Staging in an intercalation compound, with V₂, V₃, V₄, V₅, V₆ and μ

Each gallery of an infinite layered host is empty or full, n = 0 or 1, and full galleries must be at least 2 apart. The energy is the sum over i of w = V₂nᵢ₋₂nᵢ + V₃nᵢ₋₃nᵢ + V₄nᵢ₋₄nᵢ + V₅nᵢ₋₅nᵢ + V₆nᵢ₋₆nᵢ − μnᵢ. Bound the least energy per gallery, E₀, over all sequences, for (V₂, V₃, V₄, V₅, V₆, μ) = (1, 3, 1, 2, 1, 5), (1, 6, 4, 4, 1, 8) and (2, 2, 1, −2, −2, 2).

A sequence is a walk v → v′ on 21 states, the last six symbols, and w(x) is the cost of appending x, with × if that is forbidden. For any function u, u(v′) − u(v) telescopes, so E₀ ≥ min [w + u(v′) − u(v)] over all steps. Any cycle's mean cost is an upper bound, and the best u reaches the minimum mean cycle.

For (1, 3, 1, 2, 1, 5), no step is cheaper than appending 1 to 000000, so E₀ ≥ −5. Howard's policy iteration chooses one step p from each state, at first the cheapest. It keeps the best cycle, reroutes the states that miss it, and solves u(v) = w − (cycle mean) + u(v′) along p. The next round takes the steps of least w + u(v′). The table gives each round's p, after rerouting, and its u.

v | w(0) | w(1) | p₁ | u₁ | p₂ | u₂ | p₃ | u₃
000000 | 0 | −5 | 1 | −7 | 1 | −45/8 | 1 | −45/8
000001 | 0 | × | 0 | −3 | 0 | −7/4 | 0 | −7/4
000010 | 0 | −4 | 1 | −4 | 1 | −23/8 | 1 | −23/8
000100 | 0 | −2 | 1 | −2 | 0 | −5/2 | 0 | −5/2
000101 | 0 | × | 0 | −1 | 0 | 0 | 0 | 0
001000 | 0 | −4 | 1 | −5 | 1 | −29/8 | 1 | −29/8
001001 | 0 | × | 0 | −1 | 0 | 1/4 | 0 | −1/4
001010 | 0 | −3 | 1 | −2 | 1 | −9/8 | 1 | −9/8
010000 | 0 | −3 | 1 | −5 | 1 | −29/8 | 1 | −29/8
010001 | 0 | × | 0 | −2 | 0 | −3/4 | 0 | −3/4
010010 | 0 | −2 | 1 | −2 | 1 | −7/8 | 0 | −11/8
010100 | 0 | 0 | 0 | −3 | 0 | −3/2 | 0 | −3/2
010101 | 0 | × | 0 | 0 | 0 | 3/4 | 0 | 3/4
100000 | 0 | −4 | 1 | −6 | 1 | −37/8 | 1 | −37/8
100001 | 0 | × | 0 | −3 | 0 | −7/4 | 0 | −7/4
100010 | 0 | −3 | 1 | −3 | 1 | −15/8 | 1 | −15/8
100100 | 0 | −1 | 1 | −1 | 0 | −5/2 | 0 | −5/2
100101 | 0 | × | 0 | −1 | 0 | 0 | 0 | 0
101000 | 0 | −3 | 1 | −4 | 1 | −21/8 | 1 | −21/8
101001 | 0 | × | 0 | −1 | 0 | 1/4 | 0 | −1/4
101010 | 0 | −2 | 1 | −1 | 0 | −3/8 | 0 | −3/8

Gaps are relative to the full range of the energy per gallery, from the minimum to the maximum mean cycle, 9/8.
Round 1: repeating (01) gives E₀ ≤ −1. The worst step, 100100 → 001000, gives E₀ ≥ −5 + 1 = −4, a gap of 267%.
Round 2: repeating (01000101) gives E₀ ≤ −9/8. The worst step, 010010 → 100100, gives E₀ ≥ −5/2 + 7/8 = −13/8, a gap of 44%.
Round 3: repeating (01000101) gives E₀ ≤ −9/8. Take u = u₃. Then no excess Δ = w + u(v′) − u(v) + 9/8 is negative:

v | u | Δ(0) | Δ(1)
000000 | −45/8 | 9/8 | 0
000001 | −7/4 | 0 | ×
000010 | −23/8 | 3/2 | 0
000100 | −5/2 | 0 | 11/8
000101 | 0 | 0 | ×
001000 | −29/8 | 9/8 | 0
001001 | −1/4 | 0 | ×
001010 | −9/8 | 3/4 | 0
010000 | −29/8 | 1/8 | 0
010001 | −3/4 | 0 | ×
010010 | −11/8 | 0 | 1/2
010100 | −3/2 | 0 | 19/8
010101 | 3/4 | 0 | ×
100000 | −37/8 | 1/8 | 0
100001 | −7/4 | 0 | ×
100010 | −15/8 | 1/2 | 0
100100 | −5/2 | 0 | 19/8
100101 | 0 | 0 | ×
101000 | −21/8 | 1/8 | 0
101001 | −1/4 | 0 | ×
101010 | −3/8 | 0 | 1/4

Δ vanishes along 010101 → 101010 → 010100 → 101000 → 010001 → 100010 → 000101 → 001010 → 010101, which repeats (00010101), with spacings 4, 2 and 2, so E₀ = (2V₂ + 2V₄ + 2V₆ − 3μ)/8 = −9/8. No other cycle ties. A cheapest fault, …(00010101) 000010101 (00010101)…, pays 1/8 on 101000 → 010000. Now vary μ alone. As E₀ is concave, certificates at the crossings and limits (not shown) prove the whole table.

a ground state | E₀ | range
(0) | 0 | μ ≤ 0
(0000001) | −μ/7 | 0 ≤ μ ≤ 7/5
(000000101) | (1 − 2μ)/9 | 7/5 ≤ μ ≤ 16/5
(00000010101) | (3 − 3μ)/11 | 16/5 ≤ μ ≤ 14/3
(00010101) | (6 − 3μ)/8 | 14/3 ≤ μ ≤ 6
(01) | (3 − μ)/2 | μ ≥ 6

For (1, 6, 4, 4, 1, 8), no step is cheaper than appending 1 to 000000, so E₀ ≥ −8.

v | w(0) | w(1) | p₁ | u₁ | p₂ | u₂ | p₃ | u₃ | p₄ | u₄
000000 | 0 | −8 | 1 | −13 | 1 | −25/4 | 1 | −25/4 | 1 | −25/4
000001 | 0 | × | 0 | −6 | 0 | 0 | 0 | 0 | 0 | 0
000010 | 0 | −7 | 1 | −7 | 1 | −7/4 | 1 | −7/4 | 1 | −7/4
000100 | 0 | −2 | 1 | −3 | 0 | 1/2 | 0 | 0 | 0 | 0
000101 | 0 | × | 0 | −1 | 0 | 7/2 | 0 | 7/2 | 0 | 7/2
001000 | 0 | −4 | 1 | −8 | 1 | −5/4 | 0 | −7/4 | 0 | −7/4
001001 | 0 | × | 0 | −2 | 0 | 4 | 0 | 4 | 0 | 7/2
001010 | 0 | −3 | 1 | −2 | 0 | 7/4 | 0 | 7/4 | 0 | 7/4
010000 | 0 | −4 | 1 | −9 | 0 | −7/2 | 0 | −7/2 | 0 | −7/2
010001 | 0 | × | 0 | −5 | 0 | 1 | 0 | 1 | 0 | 1
010010 | 0 | −3 | 1 | −3 | 1 | 9/4 | 1 | 9/4 | 0 | 7/4
010100 | 0 | 2 | 0 | −6 | 0 | 0 | 0 | 0 | 0 | 0
010101 | 0 | × | 0 | 0 | 0 | 7/2 | 0 | 7/2 | 0 | 7/2
100000 | 0 | −7 | 1 | −12 | 1 | −21/4 | 1 | −21/4 | 1 | −21/4
100001 | 0 | × | 0 | −6 | 0 | 0 | 0 | 0 | 0 | 0
100010 | 0 | −6 | 1 | −6 | 1 | −3/4 | 1 | −3/4 | 1 | −3/4
100100 | 0 | −1 | 1 | −2 | 0 | 1/2 | 0 | 0 | 0 | 0
100101 | 0 | × | 0 | −1 | 0 | 7/2 | 0 | 7/2 | 0 | 7/2
101000 | 0 | −3 | 1 | −7 | 0 | −7/4 | 0 | −7/4 | 0 | −7/4
101001 | 0 | × | 0 | −2 | 0 | 4 | 0 | 4 | 0 | 7/2
101010 | 0 | −2 | 1 | −1 | 0 | 7/4 | 0 | 7/4 | 0 | 7/4

Gaps are relative to the full range, 7/4.
Round 1: repeating (01) gives E₀ ≤ −1. The worst step, 100100 → 001000, gives E₀ ≥ −8 + 2 = −6, a gap of 286%.
Round 2: repeating (01000001) gives E₀ ≤ −7/4. The worst step, 001000 → 010000, gives E₀ ≥ −7/2 + 5/4 = −9/4, a gap of 29%.
Round 3: repeating (01000001) gives E₀ ≤ −7/4. The worst step, 010010 → 100100, gives E₀ ≥ −9/4, a gap of 29%.
Round 4: repeating (01000001) gives E₀ ≤ −7/4. Take u = u₄. Then no excess Δ = w + u(v′) − u(v) + 7/4 is negative:

v | u | Δ(0) | Δ(1)
000000 | −25/4 | 7/4 | 0
000001 | 0 | 0 | ×
000010 | −7/4 | 7/2 | 0
000100 | 0 | 0 | 13/4
000101 | 7/2 | 0 | ×
001000 | −7/4 | 0 | 1/2
001001 | 7/2 | 0 | ×
001010 | 7/4 | 0 | 1/2
010000 | −7/2 | 0 | 5/4
010001 | 1 | 0 | ×
010010 | 7/4 | 0 | 1/2
010100 | 0 | 0 | 29/4
010101 | 7/2 | 0 | ×
100000 | −21/4 | 3/4 | 0
100001 | 0 | 0 | ×
100010 | −3/4 | 5/2 | 0
100100 | 0 | 0 | 17/4
100101 | 7/2 | 0 | ×
101000 | −7/4 | 0 | 3/2
101001 | 7/2 | 0 | ×
101010 | 7/4 | 0 | 3/2

Δ vanishes along 000101 → 001010 → 010100 → 101000 → 010000 → 100000 → 000001 → 000010 → 000101, which repeats (00000101), with spacings 6 and 2, so E₀ = (V₂ + V₆ − 2μ)/8 = −7/4. No other cycle ties. A cheapest fault, …(00000101) 0100000101 (00000101)…, pays 1/2 on 001010 → 010101. Now vary μ alone.

a ground state | E₀ | range
(0) | 0 | μ ≤ 0
(0000001) | −μ/7 | 0 ≤ μ ≤ 7/5
(000000101) | (1 − 2μ)/9 | 7/5 ≤ μ ≤ 5
(00000101) | (1 − μ)/4 | 5 ≤ μ ≤ 9
(0000010101) | (7 − 3μ)/10 | 9 ≤ μ ≤ 32/3
(00010101) | (12 − 3μ)/8 | 32/3 ≤ μ ≤ 12
(01) | (6 − μ)/2 | μ ≥ 12

For (2, 2, 1, −2, −2, 2), no step is cheaper than appending 1 to 010000, so E₀ ≥ −2 − 2 = −4.

v | w(0) | w(1) | p₁ | u₁ | p₂ | u₂ | p₃ | u₃
000000 | 0 | −2 | 1 | 7/5 | 1 | 1/2 | 1 | 1/2
000001 | 0 | × | 0 | 13/5 | 0 | 5/3 | 0 | 5/3
000010 | 0 | 0 | 0 | 9/5 | 1 | 5/6 | 1 | 5/6
000100 | 0 | 0 | 0 | 1 | 0 | 1/3 | 0 | 1/6
000101 | 0 | × | 0 | 4/5 | 0 | 0 | 0 | 0
001000 | 0 | −1 | 1 | 1/5 | 1 | −1/2 | 0 | −2/3
001001 | 0 | × | 0 | 2/5 | 0 | −1/3 | 0 | −1/3
001010 | 0 | 1 | 0 | 0 | 0 | −5/6 | 0 | −5/6
010000 | 0 | −4 | 1 | −3/5 | 1 | −3/2 | 1 | −3/2
010001 | 0 | × | 0 | 2/5 | 0 | −1/3 | 0 | −1/3
010010 | 0 | −2 | 1 | −2/5 | 1 | −7/6 | 1 | −7/6
010100 | 0 | −2 | 1 | −4/5 | 0 | −5/3 | 0 | −5/3
010101 | 0 | × | 0 | 4/5 | 0 | 0 | 0 | 0
100000 | 0 | −4 | 1 | −3/5 | 1 | −3/2 | 1 | −3/2
100001 | 0 | × | 0 | 13/5 | 0 | 5/3 | 0 | 5/3
100010 | 0 | −2 | 1 | −2/5 | 1 | −7/6 | 1 | −7/6
100100 | 0 | −2 | 1 | −4/5 | 1 | −3/2 | 1 | −3/2
100101 | 0 | × | 0 | 4/5 | 0 | 0 | 0 | 0
101000 | 0 | −3 | 1 | −9/5 | 1 | −5/2 | 1 | −5/2
101001 | 0 | × | 0 | 2/5 | 0 | −1/3 | 0 | −1/3
101010 | 0 | −1 | 0 | 0 | 0 | −5/6 | 0 | −5/6

Gaps are relative to the full range, 5/6.
Round 1: repeating (01010) gives E₀ ≤ −4/5. A worst step, 000010 → 000101, gives E₀ ≥ 4/5 − 9/5 = −1, a gap of 24%.
Round 2: repeating (000101) gives E₀ ≤ −5/6. The worst step, 001000 → 010000, gives E₀ ≥ −3/2 + 1/2 = −1, a gap of 20%.
Round 3: repeating (000101) gives E₀ ≤ −5/6. Take u = u₃. Then no excess Δ = w + u(v′) − u(v) + 5/6 is negative:

v | u | Δ(0) | Δ(1)
000000 | 1/2 | 5/6 | 0
000001 | 5/3 | 0 | ×
000010 | 5/6 | 1/6 | 0
000100 | 1/6 | 0 | 1/3
000101 | 0 | 0 | ×
001000 | −2/3 | 0 | 1/6
001001 | −1/3 | 0 | ×
001010 | −5/6 | 0 | 8/3
010000 | −3/2 | 5/6 | 0
010001 | −1/3 | 0 | ×
010010 | −7/6 | 1/2 | 0
010100 | −5/3 | 0 | 1/6
010101 | 0 | 0 | ×
100000 | −3/2 | 17/6 | 0
100001 | 5/3 | 0 | ×
100010 | −7/6 | 13/6 | 0
100100 | −3/2 | 5/3 | 0
100101 | 0 | 0 | ×
101000 | −5/2 | 11/6 | 0
101001 | −1/3 | 0 | ×
101010 | −5/6 | 0 | 2/3

Δ vanishes along 000101 → 001010 → 010100 → 101000 → 010001 → 100010 → 000101, which repeats (000101), with spacings 4 and 2, so E₀ = (V₂ + V₄ + 2V₆ − 2μ)/6 = −5/6. No other cycle ties. A cheapest fault, …(000101) 00101000101 (000101)…, pays 1/6 on 010100 → 101001. Now vary μ alone.

a ground state | E₀ | range
(0) | 0 | μ ≤ −2
(00001) | (−2 − μ)/5 | −2 ≤ μ ≤ 7/4
(000101) | (−1 − 2μ)/6 | 7/4 ≤ μ ≤ 5/2
(00101) | −2μ/5 | 5/2 ≤ μ ≤ 5
(01) | (1 − μ)/2 | μ ≥ 5